The anatomy of a DQG certificate for mercaptophosphaethyne (HSCP) with C–S at 3.4 Å, (12e, 11o)

The model geometry is planar Cs, with these bond lengths in Å: C–P 1.55; C–S 1.68; S–H 1.33. Angles: P–C–S 180°, H–S–C 100°. From there C–S is set to 3.4 Å, the pieces moving rigidly. H is the Coulomb Hamiltonian of 12 electrons in the 11 natural orbitals of a ¹A′ CASSCF/cc-pVDZ solution, with 13 inner orbitals (11 a′, 2 a″) kept full. This finite model is defined by its integrals in double precision, and its lower bounds say nothing about the continuum.

Orbitals (Cs labels; main atomic weights):
1 (a″): S 3pπ
2 (a′): σ(S–H); S 3p 57%, H 1s 41%
3 (a′): σ(C–P); C 2s 47%, P 3p 46%
4 (a′): in-plane π(C–P); P 3p 51%, C 2p 48%
5 (a″): π(C–P); P 3p 51%, C 2p 48%
6 (a′): σ(C–S); S 3p 50%, C 2p 34%
7 (a′): σ*(C–S); S 3p 51%, C 2p 32%
8 (a″): π*(C–P); C 2p 51%, P 3p 48%
9 (a′): in-plane π*(C–P); C 2p 51%, P 3p 48%
10 (a′): σ*(S–H); H 1s 51%, S 3p 38%
11 (a′): σ*(C–P); P 3p 44%, C 2p 20%, C 2s 20%

The determinant Φ with occupations |22222200000⟩ lies at −776.4128 hartree. E is H's lowest singlet eigenvalue, in millihartree (mEh) from there, and −E will be called the correlation energy. Which spin and symmetry blocks of the D, Q and G conditions carry the lower bound, and which squares hold its slack?

Energy bounds are rounded outwards (lower ones down, upper ones up). The gaps and percentages that follow come from the printed numbers, except the channels' shares in Φ and Ψ, which are rounded to add up to 100%.

⟨H⟩ is linear in the one- and two-electron density matrices (the moments), so its minimum under conditions that every state obeys is a lower bound, here certified in interval arithmetic. The minimizing moments are called the optimum. With annihilators a, occupations n = a†a and their total N, ⟨B†B⟩ ≥ 0 for any linear combination B of monomials aa (D), a†a† (Q) or a†a (G). The moments are spin-invariant, and obey the sum rules ⟨X(N − 12)⟩ = ⟨XS_z⟩ = 0 for X = 1 or a†a. So the 12 electrons form 21 singlet and 45 triplet pairs, and the 10 holes 15 and 30. The singlet operators are P(p,q) = (a_p↑a_q↓ + a_q↑a_p↓)/√2, P(p,p) = a_p↑a_p↓ and C(p,q) = (a†_p↑a_q↑ + a†_p↓a_q↓)/√2, and the triplets are represented by R(p,q) = a_p↑a_q↑ and M(p,q) = a†_p↑a_q↓. Each condition thus splits into a singlet and a triplet channel, which are matrices with a row for each operator.

Full CI (30,744 ¹A′ functions) gives a state Ψ with the leading weights |22222200000⟩ 0.582, |22222020000⟩ 0.282, |22211201100⟩ 0.014, |22220202000⟩ 0.014, |22202200200⟩ 0.014, |22212110100⟩ 0.013 and occupations 1.999, 1.976, 1.969, 1.902, 1.902, 1.335, 0.671, 0.101, 0.101, 0.024, 0.021. With such a weight, Φ may lie well above the Hartree–Fock determinant, which would make relative gaps look smaller. Another singlet lies only about 9.7 mEh higher, so an optimum may resemble a mixture of states more than Ψ. Ψ proves E ≤ −263.5 and is numerically exact, so a lower bound's gap to that is its own slack. DQG gives E ≥ −291.4 in 3.9 s, a gap of 27.9 mEh, or 11% of the correlation energy.

The multipliers found write H − L = Σ w B†B, with L the bound and w ≥ 0 in mEh, up to the sum rules and the spin average. So in Φ the squares add up to −L = 291.4 mEh. These are the largest, with the leading terms of each normalized B (all such details are uncertified).
block | terms of B that annihilate Φ | its other terms | w | ⟨B†B⟩ in Φ | product
G singlet A′ | 0.54 C(3,11) − 0.43 C(5,8) − 0.43 C(4,9) + … | −0.20 C(8,5) − 0.20 C(9,4) − 0.12 C(6,6) + 0.10 C(11,3) + 0.09 C(5,5) + … | 931 | 0.098 | 91.2
G singlet A′ | 0.44 C(10,10) + 0.29 C(6,7) − 0.27 C(11,11) + … | 0.42 C(2,2) − 0.28 C(3,3) + 0.27 C(1,1) − 0.22 C(4,4) − 0.22 C(5,5) + … | 1672 | 0.048 | 80.3
Q singlet A′ | 0.66 P†(3,3) − 0.37 P†(6,7) + 0.34 P†(6,6) + … | 0.26 P†(7,7) + 0.10 P†(9,9) + 0.10 P†(8,8) + 0.06 P†(11,11) + … | 232 | 0.091 | 21.1
Q singlet A′ | 0.61 P†(3,3) − 0.45 P†(6,6) + 0.43 P†(6,7) + … | −0.31 P†(7,7) + 0.06 P†(11,11) + 0.05 P†(8,8) + 0.05 P†(9,9) + … | 111 | 0.10 | 11.1
That is 70% of the sum.

In Ψ they add up to the gap, and the bound would be exact if every B annihilated Ψ. These are the largest there.
block | terms of B that annihilate Φ | its other terms | w | ⟨B†B⟩ in Ψ | product
G singlet A′ | 0.54 C(3,11) − 0.43 C(5,8) − 0.43 C(4,9) + … | −0.20 C(8,5) − 0.20 C(9,4) − 0.12 C(6,6) + 0.10 C(11,3) + 0.09 C(5,5) + … | 931 | 0.0029 | 2.70
G singlet A″ | 0.56 C(3,5) + 0.42 C(3,8) − 0.40 C(8,11) + … | 0.08 C(7,5) + 0.05 C(8,3) − 0.04 C(8,6) − 0.02 C(11,5) | 290 | 0.0062 | 1.80
G triplet A′ | 0.57 M(3,11) + 0.35 M(9,9) + 0.34 M(8,8) + … | 0.09 M(7,6) − 0.04 M(9,4) − 0.04 M(8,5) − 0.04 M(7,3) − 0.02 M(11,6) + … | 161 | 0.0093 | 1.50
G singlet A′ | 0.60 C(3,11) + 0.35 C(3,4) + 0.26 C(3,9) + … | −0.09 C(7,6) + 0.09 C(6,6) + 0.05 C(7,4) + 0.05 C(7,3) − 0.04 C(5,5) + … | 292 | 0.0042 | 1.23
That is 26% of the sum.

Each channel's share of those two sums, over all its squares before rounding, and the bound without it:
channel | rows | in Φ | in Ψ | E ≥ without it | factor on the gap
D singlet | 66 | 5% | 9% | −299.4 | ×1.29
D triplet | 55 | < 1% | 8% | −293.4 | ×1.07
Q singlet | 66 | 17% | 10% | −323.5 | ×2.15
Q triplet | 55 | < 1% | 1% | −292.0 | ×1.02
G singlet | 121 | 69% | 48% | −2778 | ×90.1
G triplet | 121 | 9% | 24% | −306.3 | ×1.53

Without the G singlet, the optimum violates G, for example on orbitals 5 [π(C–P)], 8 [π*(C–P)] and 10 [σ*(S–H)]. Take B₁ = a†₅↑a₁₀↑ and B₂ = a†₈↑a₁₀↑.
rounded mean of | Ψ | optimum
B₁†B₁ = (1−n₅↑)n₁₀↑ = n₁₀↑ − n₅↑n₁₀↑ | 0.001 | −0.012
B₂†B₂ = (1−n₈↑)n₁₀↑ = n₁₀↑ − n₈↑n₁₀↑ | 0.012 | −0.036
B₁†B₂ = −n₁₀↑a†₈↑a₅↑ | 0.000 | −0.188
The last column's −0.036 for B₂ is already impossible, and the cross term makes it worse. For B = B₁ + B₂, ⟨B†B⟩ = −0.012 − 0.036 − 2×0.188 = −0.424, against 0.013 in Ψ.

Without the Q singlet, the optimum violates Q, for example on orbitals 6 [σ(C–S)] and 7 [σ*(C–S)]. Take B₁ = a†₇↑a†₇↓ and B₂ = a†₆↑a†₆↓.
rounded mean of | Ψ | optimum
B₁†B₁ = (1−n₇↑)(1−n₇↓) = 1 − n₇↑ − n₇↓ + n₇↑n₇↓ | 0.646 | 0.304
B₂†B₂ = (1−n₆↑)(1−n₆↓) = 1 − n₆↑ − n₆↓ + n₆↑n₆↓ | 0.315 | 0.040
B₁†B₂ = a₇↓a₇↑a†₆↑a†₆↓ = a†₆↑a†₆↓a₇↓a₇↑ | −0.449 | −0.326
In the last column the cross term's size exceeds the Cauchy–Schwarz limit √(0.304×0.040) = 0.110. For B = B₁ + B₂, ⟨B†B⟩ = 0.304 + 0.040 − 2×0.326 = −0.308, against 0.063 in Ψ.

Without the G triplet, the optimum violates G, for example on orbital 10 [σ*(S–H)]. For B = a†₁₀↑a₁₀↓, B†B = (1−n₁₀↑)n₁₀↓ = n₁₀↓ − n₁₀↑n₁₀↓ has the mean 0.001 in Ψ, but −0.013 in that optimum.

Without the D singlet, the optimum violates D, for example on orbitals 5 [π(C–P)], 8 [π*(C–P)] and 10 [σ*(S–H)]. Take B₁ = a₅↓a₅↑, B₂ = a₈↓a₈↑ and B₃ = a₁₀↓a₁₀↑.
rounded mean of | Ψ | optimum
B₁†B₁ = n₅↑n₅↓ | 0.927 | 0.887
B₂†B₂ = n₈↑n₈↓ | 0.027 | 0.032
B₃†B₃ = n₁₀↑n₁₀↓ | 0.012 | 0.014
B₁†B₂ = a†₅↑a†₅↓a₈↓a₈↑ | −0.148 | −0.165
B₁†B₃ = a†₅↑a†₅↓a₁₀↓a₁₀↑ | 0.000 | −0.001
B₂†B₃ = a†₈↑a†₈↓a₁₀↓a₁₀↑ | 0.000 | 0.016
For B = B₁ + 4B₂ − 3B₃, the last column gives ⟨B†B⟩ = 0.887 + 16×0.032 + 9×0.014 − 8×0.165 + 6×0.001 − 24×0.016 = −0.173, against 0.283 in Ψ.

Without the D triplet, the optimum violates D, for example on orbitals 4 [in-plane π(C–P)], 5 [π(C–P)], 8 [π*(C–P)] and 9 [in-plane π*(C–P)]. Take B₁ = a₈↑a₅↑ and B₂ = a₉↑a₄↑.
rounded mean of | Ψ | optimum
B₁†B₁ = n₅↑n₈↑ | 0.0093 | 0.0005
B₂†B₂ = n₄↑n₉↑ | 0.0093 | 0.0004
B₁†B₂ = a†₅↑a†₈↑a₉↑a₄↑ | −0.0013 | −0.0043
In the last column the cross term's size exceeds the Cauchy–Schwarz limit √(0.0005×0.0004) = 0.0004. For B = B₁ + B₂, ⟨B†B⟩ = 0.0005 + 0.0004 − 2×0.0043 = −0.0077, against 0.0160 in Ψ.

Dropping a single symmetry block of G gives these lower bounds, and factors on the gap.
symmetry | rows | singlet | triplet
A′ | 73 | −2770 (×89.8) | −305.9 (×1.52)
A″ | 48 | −302.1 (×1.38) | −292.9 (×1.05)